Three strictly correlated electrons in a power-law cloud

In continuous three-dimensional space, three electrons have a density ρ ∝ (1 + r²/4)⁻⁵. Pairs at distance d repel with w = 1/d. V is the least mean repulsion of any plan, a joint distribution of the 3 positions with density ρ.

Bounds on V are rounded outwards (lower ones down, upper ones up), and percentages come from the printed numbers.

A first bound uses only ∫r²ρ = 3·2.4 = 7.2. As Σ_{i<j} d² = 3Σ|r_i|² − |Σr_i|², the mean d² of the 3 pairs is at most 1·7.2 = 7.2, and since w is falling and convex in d², V is at least 3 times w at that d²: V ≥ 1.11.

Upper bounds. The mean number N(r) within r is 1, 2 at r = 0.967, 1.52. Cut ρ into 1200 thin shells of equal weight, deal them into 400 equally likely configurations, optimize each one's angles and rotate it at random. Placing electrons at N(r) = t, 1 + t, 2 + t for 0 < t < 1 gives V ≤ 1.37507, the zigzag t, 2 − t, 2 + t gives 1.34014, and annealing the deal gives 1.33128 (2 s).

Lower bounds. Suppose w ≥ g = u(r) + u(r′) + Σ_{l≤L} K_l(r, r′) P_l(cos θ) at all radii and mutual angles θ, where each kernel K_l is positive semidefinite. Summed over all pairs and self-pairs, its term is a sum of squared multipole moments, which average at least those of ρ (zero for l > 0). So V ≥ 2∫ρu + ½∬ρρK₀ − ½Σ∫ρK_l(r, r). A semidefinite program finds g in 18 radial splines, and interval arithmetic checks it everywhere, lowering it slightly where needed. Gaps to the best plan are relative to its repulsion:
L | unknowns | V ≥ | gap | time | g at r = r′ = 1.2
0 | 171 | 1.19038 | 11% | 6 s | 0.417
1 | 342 | 1.33064 | 0.048% | 8 s | 0.561 + 0.159 cos θ
2 | 513 | no gain | 0.048% | 10 s | 0.561 + 0.160 cos θ
3 | 684 | no gain | 0.048% | 11 s | 0.561 + 0.160 cos θ
Terms of g under 0.0005 in size are left out.

So 1.33064 ≤ V ≤ 1.33128. What follows is uncertified.

The bound's derivative approximates the Kantorovich potential v = δV/δρ; a trap −v would balance the repulsion. The last three columns are averages over the best plan, for an electron at r and for the count within r:
r | N(r) | ρ | v − v(2.5) | r² × outward force | distance to nearest neighbour | count's variance
0.49 | 0.20 | 0.36 | 0.703 | 0.08 | 1.8 | 0.16
0.76 | 0.60 | 0.25 | 0.602 | 0.23 | 1.6 | 0.24
0.92 | 0.91 | 0.19 | 0.537 | 0.35 | 1.7 | 0.40
1.1 | 1.27 | 0.13 | 0.462 | 0.50 | 1.9 | 0.24
1.2 | 1.46 | 0.10 | 0.421 | 0.59 | 1.9 | 0.25
1.4 | 1.81 | 0.066 | 0.341 | 0.76 | 2.0 | 0.51
1.6 | 2.11 | 0.041 | 0.265 | 0.93 | 2.0 | 0.44
1.9 | 2.44 | 0.020 | 0.164 | 1.14 | 2.0 | 0.32
2.5 | 2.78 | 0.0044 | 0 | 1.45 | 2.8 | 0.17

How closely the rounded series for g follow w at r = r′ = 1.2 (rounded and not yet lowered, they can slightly exceed it):
θ | w | L = 1 | L = 2
15° | 3.192 | 0.715 | 0.716
30° | 1.610 | 0.699 | 0.700
45° | 1.089 | 0.673 | 0.674
60° | 0.833 | 0.641 | 0.641
75° | 0.684 | 0.602 | 0.602
90° | 0.589 | 0.561 | 0.561
105° | 0.525 | 0.520 | 0.520
120° | 0.481 | 0.482 | 0.481
150° | 0.431 | 0.423 | 0.422
180° | 0.417 | 0.402 | 0.401

Each program's dual is a relaxed pair distribution. In any plan 3 + 2⟨Σ_{i<j} P_l(cos θ)⟩ is a mean square, but these distributions need to keep it nonnegative only for l ≤ L:
l | L = 1 | L = 2 | plan
1 | 0.1 | 0.1 | 0.1
2 | 2.4 | 2.4 | 2.4
3 | 5 | 5 | 5
4 | 1.7 | 1.7 | 2.3
5 | 2.9 | 2.9 | 2.4
6 | 4 | 4 | 4

Some of the plan's configurations, as radii and angles from the outermost, with their repulsion before rounding:
1.9 at 0°, 1.8 at 127°, 0.38 at 114°: repulsion 1.31
1.7 at 0°, 1.5 at 119°, 0.57 at 116°: repulsion 1.37
2.5 at 0°, 1.0 at 112°, 0.70 at 102°: repulsion 1.30
3.8 at 0°, 0.81 at 99°, 0.81 at 99°: repulsion 1.13
3.2 at 0°, 0.92 at 107°, 0.74 at 97°: repulsion 1.19